Two-dimensional H₂⁺ at a bond length of 1.5, odd in x and z: a moment bootstrap for the energy, and which identities to add

An electron moves in the xz plane around two fixed nuclei on the z axis: A, of charge 1, at z = −0.75, and B, of charge 1, at z = 0.75. Its distances are a from A and b from B. E is the lowest level that is odd in x and z. In atomic units, without the constant Coulomb energy between A and B,
  H = −∇²/2 + V, with V = −1/a − 1/b.
A large variational calculation gives E ≈ −0.336467 (computed), and the continuum for this symmetry starts at 0. The task is to prove a lower bound without a basis set.

The configurations are |a − b| ≤ 1.5 ≤ a + b. Let c = (a² + b² − 2.25)/(2ab), the cosine of the angle between the directions to A and B. Also z = (a² − b²)/3. The lowest state is unique and has no nodes beyond those that its symmetry forces, so it is χ times a function of a and b that is symmetric in a and b, where χ = xz. As ∇²χ = 0, ∇²(χf) = χΔf, where Δf = ∇²f + 2∇χ·∇f/χ. Then
  |∇a|² = 1, |∇b|² = 1, ∇a·∇b = c, Δa = 3/(2az) + 5/a, Δb = 5/b − 3/(2bz).

Let ψ be the lowest state, ⟨X⟩ the mean of X with weight |ψ|², and g = ∇ ln(ψ/χ). For any function f, ⟨f(H − E)⟩ = 0, which after integrating by parts reads
  ⟨f|g|²/2 + f(V − E) − Δf/4⟩ = 0.
For any vector field Y, integrating by parts gives
  ⟨Y·g + div Y/2⟩ = 0,
where div includes the weight |χ|², so that div(h∇v) = ∇h·∇v + hΔv. Here Y and ∇f must stay bounded near the charges, have no jumps, and grow at most like a power, so that no boundary term is left. The bootstrap keeps a few of these identities, forgets that they come from a wave function, and allows any probability distribution of the configuration and of g that satisfies them. The bound is the lowest energy of any allowed distribution. An identity that this distribution already satisfies can't improve it alone. One that it violates may not either, if other distributions tie with it. To prove a bound, add the identities with multipliers, so that f and Y become sums. Completing the square in g gives
  ⟨f(V − E) − Δf/4 + div Y/2 − |Y|²/(2f)⟩ ≤ 0, provided that f ≥ 0.
So if the function in these brackets is nowhere negative with E₀ in place of E, then (E − E₀)⟨f⟩ ≥ 0, and E ≥ E₀. “Proved” means that this was verified rigorously for all configurations by Bernstein subdivision. Proved bounds are rounded down, and the gaps and their percentages come from the bounds and E as printed. Limits are for ε → 0⁺, and a vanishing probability can still add to a mean that is large there. The distributions are rounded, so they meet even the kept identities only to within about 3% of their terms.

Each round scans a list of 16 simple identities for single additions, taking each f with its matching Y. It also looks for groups, by adding all the identities up to some degree and, if they gain, dropping the least useful in turn. It sets aside additions that gain too little, are numerically doubtful, or would bring more than 6 new identities or 17 in all. Of the rest it keeps the one with the largest estimate of ln(old gap/new gap)/(n + 1), even if another has a better bound. Here n is the number of identities added, and the gap is to the computed E. Any other additions shown are picked afterwards, and only if their bounds are worse and don't nearly tie. The tests on the distributions also come afterwards, and play no part in the choice.

Start with (1) and (2):
  (1) f = 1: ⟨|g|²⟩/2 − ⟨1/a⟩ − ⟨1/b⟩ − E = 0.
  (2) Y = ∇a + ∇b: ⟨∇a·g⟩ + ⟨∇b·g⟩ + 3⟨1/(az)⟩/4 − 3⟨1/(bz)⟩/4 + 5⟨1/a⟩/2 + 5⟨1/b⟩/2 = 0.
With f = 1 and Y = 0.67∇a + 0.67∇b, E ≥ −0.9 is proved, which leaves a gap of 0.56 to the computed E.
The allowed distribution with the lowest energy is about this one (computed), which no wave function has:
  probability 1 at a = 1/ε + 1.5, b = 1/ε (far away, on the axis, on the side of B), with g = −0.67∇a − 0.67∇b
  probability 1.8ε at a = 1.5 + ε, b = ε (at B), with g = −0.67∇a − 0.67∇b

Round 1. Some of the candidate identities, tested on this distribution with E = −0.9:
  (3) f = a + b: ⟨(a + b)|g|²⟩/2 − 3⟨1/(az)⟩/8 + 3⟨1/(bz)⟩/8 − 5⟨1/a⟩/4 − 5⟨1/b⟩/4 − 2 − ⟨a/b⟩ − ⟨b/a⟩ − E⟨a + b⟩ = 0.
    Here the left side tends to +∞.
  (4) f = ab: ⟨ab|g|²⟩/2 + 3⟨a/(bz)⟩/8 − 3⟨b/(az)⟩/8 − 5⟨a/b⟩/4 − 5⟨b/a⟩/4 − ⟨a⟩ − ⟨b⟩ − ⟨c⟩/2 − E⟨ab⟩ = 0.
    Here the left side tends to +∞.
  (5) Y = ab∇a + ab∇b: ⟨ab∇a·g⟩ + ⟨ab∇b·g⟩ − 3⟨a/z⟩/4 + 3⟨b/z⟩/4 + ⟨a(6 + c)⟩/2 + ⟨b(6 + c)⟩/2 = 0.
    Here the left side tends to −∞.
  (6) f = a³ + b³: ⟨(a³ + b³)|g|²⟩/2 − 9⟨a/z⟩/8 + 9⟨b/z⟩/8 − 21⟨a⟩/4 − 21⟨b⟩/4 − ⟨a³/b⟩ − ⟨a²⟩ − ⟨b³/a⟩ − ⟨b²⟩ − E⟨a³ + b³⟩ = 0.
    Here the left side tends to +∞.
  (7) Y = a³∇b + b³∇a: ⟨b³∇a·g⟩ + ⟨a³∇b·g⟩ − 3⟨a³/(bz)⟩/4 + 3⟨b³/(az)⟩/4 + 5⟨a³/b⟩/2 + 5⟨b³/a⟩/2 + 3⟨a²c⟩/2 + 3⟨b²c⟩/2 = 0.
    Here the left side tends to −∞.
  (8) Y = a³∇a + b³∇b: ⟨a³∇a·g⟩ + ⟨b³∇b·g⟩ + 3⟨a²/z⟩/4 − 3⟨b²/z⟩/4 + 4⟨a²⟩ + 4⟨b²⟩ = 0.
    Here the left side tends to −∞.
Adding identities to those kept so far would give (computed):
  (3): E ≥ −0.40
  (4) and (5): E ≥ −0.42
  (6), (7) and (8): E ≥ −0.42
Keep (3). With f = 1 + 0.1a + 0.1b and Y = 0.82∇a + 0.82∇b, E ≥ −0.403 is proved, which leaves a gap of 0.067.
The allowed distribution with the lowest energy is about this one (computed), which no wave function has:
  probability 1 at a = 3.8, b = 2.3 (on the axis, on the side of B), with g = −0.509∇a − 0.509∇b
  probability 0.22ε at a = 1.5 + ε, b = ε (at B), with g = −0.713∇a − 0.713∇b

Round 2. Some of the candidate identities, tested on this distribution with E = −0.403:
  (9) Y = a∇a + b∇b: ⟨a∇a·g⟩ + ⟨b∇b·g⟩ + 6 = 0.
    Here the left side is −3.87 − 2.34 + 6.00 ≈ −0.21.
  (10) f = a² + b²: ⟨(a² + b²)|g|²⟩/2 − 6 − ⟨a²/b⟩ − ⟨a⟩ − ⟨b²/a⟩ − ⟨b⟩ − E⟨a² + b²⟩ = 0.
    Here the left side is 10.2 − 6.0 − 6.8 − 3.8 − 1.4 − 2.3 + 8.0 ≈ −2.1.
  (11) Y = a²∇b + b²∇a: ⟨b²∇a·g⟩ + ⟨a²∇b·g⟩ − 3⟨a²/(bz)⟩/4 + 3⟨b²/(az)⟩/4 + 5⟨a²/b⟩/2 + 5⟨b²/a⟩/2 + ⟨ac⟩ + ⟨bc⟩ = 0.
    Here the left side is −5.4 − 14.7 − 2.0 + 0.3 + 16.9 + 3.5 + 3.8 + 2.3 ≈ 4.7.
  (12) Y = a²∇a + b²∇b: ⟨a²∇a·g⟩ + ⟨b²∇b·g⟩ + 3⟨a/z⟩/4 − 3⟨b/z⟩/4 + 7⟨a⟩/2 + 7⟨b⟩/2 = 0.
    Here the left side is −14.7 − 5.4 + 0.9 − 0.6 + 13.3 + 8.1 ≈ 1.6.
  (13) Y = a∇b + b∇a: ⟨b∇a·g⟩ + ⟨a∇b·g⟩ − 3⟨a/(bz)⟩/4 + 3⟨b/(az)⟩/4 + 5⟨a/b⟩/2 + 5⟨b/a⟩/2 + ⟨c⟩ = 0.
    Here the left side is −2.34 − 3.87 − 0.74 + 0.15 + 4.96 + 1.51 + 1.00 ≈ 0.67.
Adding identities to those kept so far would give (computed):
  (9): E ≥ −0.397
  (10), (11) and (12): E ≥ −0.379
  (13): E ≥ −0.376
Keep (13). With f = 1 + 0.37a + 0.37b and Y = (1.08 + 0.2b)∇a + (1.08 + 0.2a)∇b, E ≥ −0.377 is proved, which leaves a gap of 0.041.

Round 3. Some of the candidate identities:
  (14) f = a²b + ab²: ⟨(a²b + ab²)|g|²⟩/2 + 3⟨a²/(bz)⟩/8 + 3⟨a/z⟩/4 − 3⟨b²/(az)⟩/8 − 3⟨b/z⟩/4 − 5⟨a²/b⟩/4 − ⟨a(3 + c)⟩ − 5⟨b²/a⟩/4 − ⟨b(3 + c)⟩ − ⟨a²⟩ − 2⟨ab⟩ − ⟨b²⟩ − E⟨a²b + ab²⟩ = 0.
  (15) Y = a²b∇b + ab²∇a: ⟨ab²∇a·g⟩ + ⟨a²b∇b·g⟩ − 3⟨a²/z⟩/4 + 3⟨b²/z⟩/4 + 3⟨a²⟩ + 3⟨b²⟩ + 2⟨abc⟩ = 0.
  (16) Y = a²b∇a + ab²∇b: ⟨a²b∇a·g⟩ + ⟨ab²∇b·g⟩ + 7⟨ab⟩ + ⟨a²c⟩/2 + ⟨b²c⟩/2 = 0.
Adding identities to those kept so far would give (computed):
  (6) and (10): E ≥ −0.351
  (4) and (5): no gain (meaning under about 1% of what is left to gain)
  (14), (15) and (16): E ≥ −0.372
Keep (6) and (10). Leaving one of them out would give, for example (computed):
  (10) alone: no gain
  (6) alone: no gain
With f = 1 + 2.76a + 2.76b − 0.39a² − 0.39b² + 0.03a³ + 0.03b³ and Y = (3.62 + 0.8b)∇a + (3.62 + 0.8a)∇b, E ≥ −0.3515 is proved, which leaves a gap of 0.015.

Round 4. Adding identities to those kept so far would give (computed):
  (11): E ≥ −0.3489
  (9): E ≥ −0.3495
  (12): E ≥ −0.3473
  (4) and (5): E ≥ −0.3490
Keep (12). With f = 1 + 0.755a + 0.755b − 0.13a² − 0.13b² + 0.007a³ + 0.007b³ and Y = (1.4 + 0.16b − 0.025a²)∇a + (1.4 + 0.16a − 0.025b²)∇b, E ≥ −0.3476 is proved, which leaves a gap of 0.011.

Round 5. Adding identities to those kept so far would give (computed):
  (5): no gain
  (9): E ≥ −0.3464
  (8): E ≥ −0.3453
Keep (8). With f = 1 + 0.843a + 0.843b − 0.185a² − 0.185b² + 0.015a³ + 0.015b³ and Y = (1.464 + 0.15b − 0.05a² + 0.006a³)∇a + (1.464 + 0.15a − 0.05b² + 0.006b³)∇b, E ≥ −0.3456 is proved, which leaves a gap of 0.0091.
One more round was tried, but did not end in a better proved bound.

With 8 identities, the gap is 1.6% of the first one, and 2.7% of the binding energy.